A particle in a polyiamond of 21 triangles

·· ·· ·· ▲A ▼B ▲C ·· ··
·· ·· ▲D ▼E ▲F ▼G ▲H ▼I
▼J ▲K ▼L ▲M ▼N ▲O ▼P ▲Q
·· ·· ·· ▼R ▲S ▼T ·· ▼U

These equilateral triangles of side 1 are joined along their common edges. Bound the lowest eigenvalue λ₁ of the continuum −∇² with hard walls. How much must be known about the higher levels?

Bounds are rounded outwards (lower ones down, upper ones up), and the tabulated levels μ are rounded down and Ritz values up. Gaps come from the printed bounds.

The area is 21√3/4, so Faber–Krahn gives λ₁ ≥ 1.998. Along the three lattice directions, chord lengths ℓ are at most (4, 4, 3) in P; (4, 3, 3) in G, H, L, M, N and O; (3, 3, 3) in D, E and F. Each chord costs at least π²/ℓ², |∇ψ|² is 2/3 of the three squared derivatives' sum, and no triangle, listed or not, has a smaller Σ1/ℓ² than the first, so λ₁ ≥ (2π²/3)(1/16 + 1/16 + 1/9) ≥ 1.553.

Crouzeix–Raviart functions are linear on each triangle and match only at edge midpoints. Their lowest level μ obeys μu = 16u − 4s, where s sums u over the other edges of an edge's two triangles. By Collatz–Wielandt, the largest s/u for any positive u on the 24 inner edges bounds μ from below:

edge | u | s | s/u ≤
AB | 16 | 37 + 18 = 55 | 3.438
AE | 37 | 16 + 41 + 70 = 127 | 3.433
BC | 18 | 16 + 46 = 62 | 3.445
CG | 46 | 18 + 77 + 63 = 158 | 3.435
DE | 41 | 37 + 35 + 70 = 142 | 3.464
DL | 35 | 41 + 28 + 52 = 121 | 3.458
EF | 70 | 37 + 41 + 77 + 87 = 242 | 3.458
FG | 77 | 46 + 70 + 87 + 63 = 266 | 3.455
FN | 87 | 70 + 77 + 75 + 79 = 301 | 3.460
GH | 63 | 46 + 77 + 36 + 59 = 218 | 3.461
HI | 36 | 63 + 59 = 122 | 3.389
HP | 59 | 63 + 36 + 65 + 40 = 204 | 3.458
JK | 9 | 28 | 3.112
KL | 28 | 35 + 9 + 52 = 96 | 3.429
LM | 52 | 35 + 28 + 75 + 42 = 180 | 3.462
MN | 75 | 87 + 52 + 42 + 79 = 260 | 3.467
MR | 42 | 52 + 75 + 18 = 145 | 3.453
NO | 79 | 87 + 75 + 65 + 47 = 274 | 3.469
OP | 65 | 59 + 79 + 47 + 40 = 225 | 3.462
OT | 47 | 79 + 65 + 19 = 163 | 3.469
PQ | 40 | 59 + 65 + 12 = 136 | 3.400
QU | 12 | 40 | 3.334
RS | 18 | 42 + 19 = 61 | 3.389
ST | 19 | 47 + 18 = 65 | 3.422

So μ ≥ 16 − 4×274/79 = 168/79, from NO. Liu's bound 1/λ₁ ≤ 1/μ + (0.1893h)² allows for what such functions miss on triangles of side h. With h = 1 it gives λ₁ ≥ 1.976. From above, take a continuous piecewise linear ψ with these values on the lattice with h = 1/2, where dots lie on the wall:

                 ·   ·   ·
               ·   5   5   ·
             ·   9  12   9   ·   ·   ·
           ·  10  17  17  11   4   ·
 ·   ·   ·   8  16  20  17   9   ·
   ·   1   4  11  17  17  11   4   ·
     ·   ·   ·   9  12   9   ·   1   ·
               ·   5   5   ·   ·   ·
                 ·   ·   ·       ·

With Σψ² = 3471 and Σψψ′ = 8769 over neighbouring pairs, λ₁ ≤ 32(10413 − 8769)/(10413 + 8769) ≤ 2.743. On finer meshes, the same two methods give:

h | edges | μ | lower | upper | gap/upper | time
1/2 | 111 | 2.410 | 2.359 | 2.738 | 14% | 7 ms
1/4 | 474 | 2.491 | 2.477 | 2.601 | 4.8% | 10 ms
1/8 | 1956 | 2.52059 | 2.517 | 2.559 | 1.6% | 30 ms
1/16 | 7944 | 2.531 | 2.530 | 2.545 | 0.59% | 0.3 s (also bounding λ₂ to λ₅)

The finest mesh also proves λ₂ ≥ ρ = 6.04. For a normalized trial state u of energy Λ < ρ and a field σ with div σ = −Λu, let η² = ∫|σ − ∇u|². Lehmann–Goerisch gives 1/λ₁ ≤ 1/Λ + ρη²/(Λ²(ρ − Λ)).

degree | triangles | η² | lower | upper Λ | gap/upper | time
2 | 84 | 0.025 | 2.513 | 2.556 | 1.7% | 9 ms
4 | 84 | 0.00544 | 2.5315 | 2.54094 | 0.37% | 10 ms
2 | 192, graded | 0.0041 | 2.5342 | 2.5413 | 0.28% | 10 ms
4 | 300, graded | 2.73×10⁻⁵ | 2.537489 | 2.537537 | 0.0019% | 30 ms

Keep degree 4 without grading, whose lowest Ritz values are 2.5410, 6.067, 6.490 and 9.833. With n states, ρ must bound level n + 1 and exceed the n-th of these.

n | source of ρ | ρ | λ₁ ≥ | gap/2.5410
1 | two equal discs (Krahn–Szegő) | 3.99 | 2.526 | 0.59%
1 | h = 1/2 | 5.48 | 2.530 | 0.43%
1 | h = 1/4 | 5.89 | 2.5314 | 0.38%
1 | h = 1/16 | 6.04 | 2.5315 | 0.37%
2 | h = 1/16 | 6.44 | 2.5319 | 0.36%
4 | h = 1/16 | 12.0 | 2.5340 | 0.28%